Two-photon Rabi model with a Kerr term: can a converged truncation be trusted?

A doublet (σz = ±1, σ₊ = σ₋† = |↑⟩⟨↓|) couples to an untruncated oscillator a. In units of a's quantum,
H = a†a + 2.5σz + 0.001a†²a² + 0.45(a² + a†²)(σ₊ + σ₋).
Among the states that H connects to |0,↓⟩ (no quanta), the lowest level seems to settle when a few are kept. Is that plateau the sector's ground energy?

Bounds are rounded outwards (lower ones down, upper ones up). Gaps and percentages come from the printed numbers, and the percentage for the plateau is rounded up.

a²σ₊ annihilates |0,↓⟩, and a†²σ₊ and a†²σ₋ alternately generate |0,↓⟩, |2,↑⟩, |4,↓⟩, |6,↑⟩, |8,↓⟩, …. In this chain d(n) = ⟨n|H|n⟩ and β(n) = ⟨n−1|H|n⟩², counting sites from 0.
|4j,↓⟩: d(2j) = 4j − 2.5 + 0.001(4j)(4j−1) = 0.016j² + 3.996j − 2.5, β(2j) = 0.2025(4j)(4j−1).
|4j+2,↑⟩: d(2j+1) = (4j+2) + 2.5 + 0.001(4j+2)(4j+1) = 0.016j² + 4.012j + 4.502, β(2j+1) = 0.2025(4j+2)(4j+1).
Thus d = −2.5, 4.502, 1.512, 8.53, 5.556, 12.59, 9.632, 16.682, … and β = 0, 0.405, 2.43, 6.075, 11.34, 18.225, 26.73, 36.855, ….

Cut after sites 1, 2, 3, 4, 6 and 8, the chain gives the upper bounds −2.5573705, −2.5626136, −2.5635123, −2.5636676, −2.5637072 and −2.5637093.

Further along, a flat wave of alternating sign has about this energy:
n | (d(n) + d(n+1))/2 | β(n+1) | β(n+2) | mean d minus both √β
2 | 5.021 | 6.075 | 11.34 | −0.811
4 | 9.073 | 18.225 | 26.73 | −0.366
10 | 21.421 | 93.555 | 111.78 | 1.18
20 | 42.641 | 348.705 | 383.13 | 4.39
40 | 87.481 | 1345.005 | 1411.83 | 13.2
100 | 241.201 | 8221.905 | 8385.93 | 59.0
200 | 561.401 | 32643.405 | 32969.43 | 199
400 | 1441.801 | 130086.405 | 130736.43 | 720

For any weight q > 0, a link can lower the energy by at most qψ(n)² + (β/q)ψ(n−1)², by a completed square. So H ≥ diag R, with R(n) = d(n) − q(n) − β(n+1)/q(n+1) and q(0) = 0. The weights q(2j) = 0.6(4j) and q(2j+1) = 0.75(4j+2) give
R(2j) = 0.016j² + 3.996j − 2.5 − 0.6(4j) − 0.27(4j+1) = 0.016j² + 0.516j − 2.77,
R(2j+1) = 0.016j² + 4.012j + 4.502 − 0.75(4j+2) − 0.3375(4j+3) = 0.016j² − 0.338j + 1.9895.
So the lowest energy is E ≥ R(0) = −2.77.

Now keep up to 9 sites exact. For the tail, q(2j) = 0.625(4j) and q(2j+1) = 0.625(4j+2) give
R(2j) = 0.016j² + 3.996j − 2.5 − 0.625(4j) − 0.324(4j+1) = 0.016j² + 0.2j − 2.824,
R(2j+1) = 0.016j² + 4.012j + 4.502 − 0.625(4j+2) − 0.324(4j+3) = 0.016j² + 0.216j + 2.28.
Beyond site 8, R(n) ≥ R(10) = −1.424 ≥ x = −2.56372, so there the pivots of H − x, eliminated inwards by p(n) = d(n) − x − β(n+1)/p(n+1), are at least q(n). From q(9) = 11.25, rounding down:
p(8): 16.30372 − 61.965/11.25 → 10.79572
p(7): 19.24572 − 48.6/10.79572 → 14.74393
p(6): 12.19572 − 36.855/14.74393 → 9.69604
p(5): 15.15372 − 26.73/9.69604 → 12.39692
p(4): 8.11972 − 18.225/12.39692 → 6.64959
p(3): 11.09372 − 11.34/6.64959 → 9.38835
p(2): 4.07572 − 6.075/9.38835 → 3.42864
p(1): 7.06572 − 2.43/3.42864 → 6.35698
p(0): 0.06372 − 0.405/6.35698 → 0.00001
All are positive, so E ≥ −2.56372. Each row below is a separate certificate, whose pivots keep more digits than the worked ones. With S = d(0) − E ≈ 0.0637:
last site kept | lower (pivots) | upper (chain cut there) | gap/S | time
1 | −2.608 (tail) | −2.557 | 0.80 | 4 ms
2 | −2.5667 | −2.5626 | 0.064 | 3 ms
3 | −2.56380 | −2.56351 | 0.0046 | 5 ms
5 | −2.563714 | −2.563700 | 2.2e-4 | 4 ms
6 | −2.5637123 | −2.5637072 | 8.0e-5 | 5 ms
8 | −2.56370958 | −2.56370930 | 4.4e-6 | 5 ms
(tail): set by the least R further out.

So the plateau is the lowest level, to within 0.0005% of S. The last trial state peaks on site 0, |0,↓⟩, with ⟨a†a⟩ ≈ 0.0292 and ⟨σz⟩ ≈ −0.980 (uncertified). The first bound is short by 324% of S.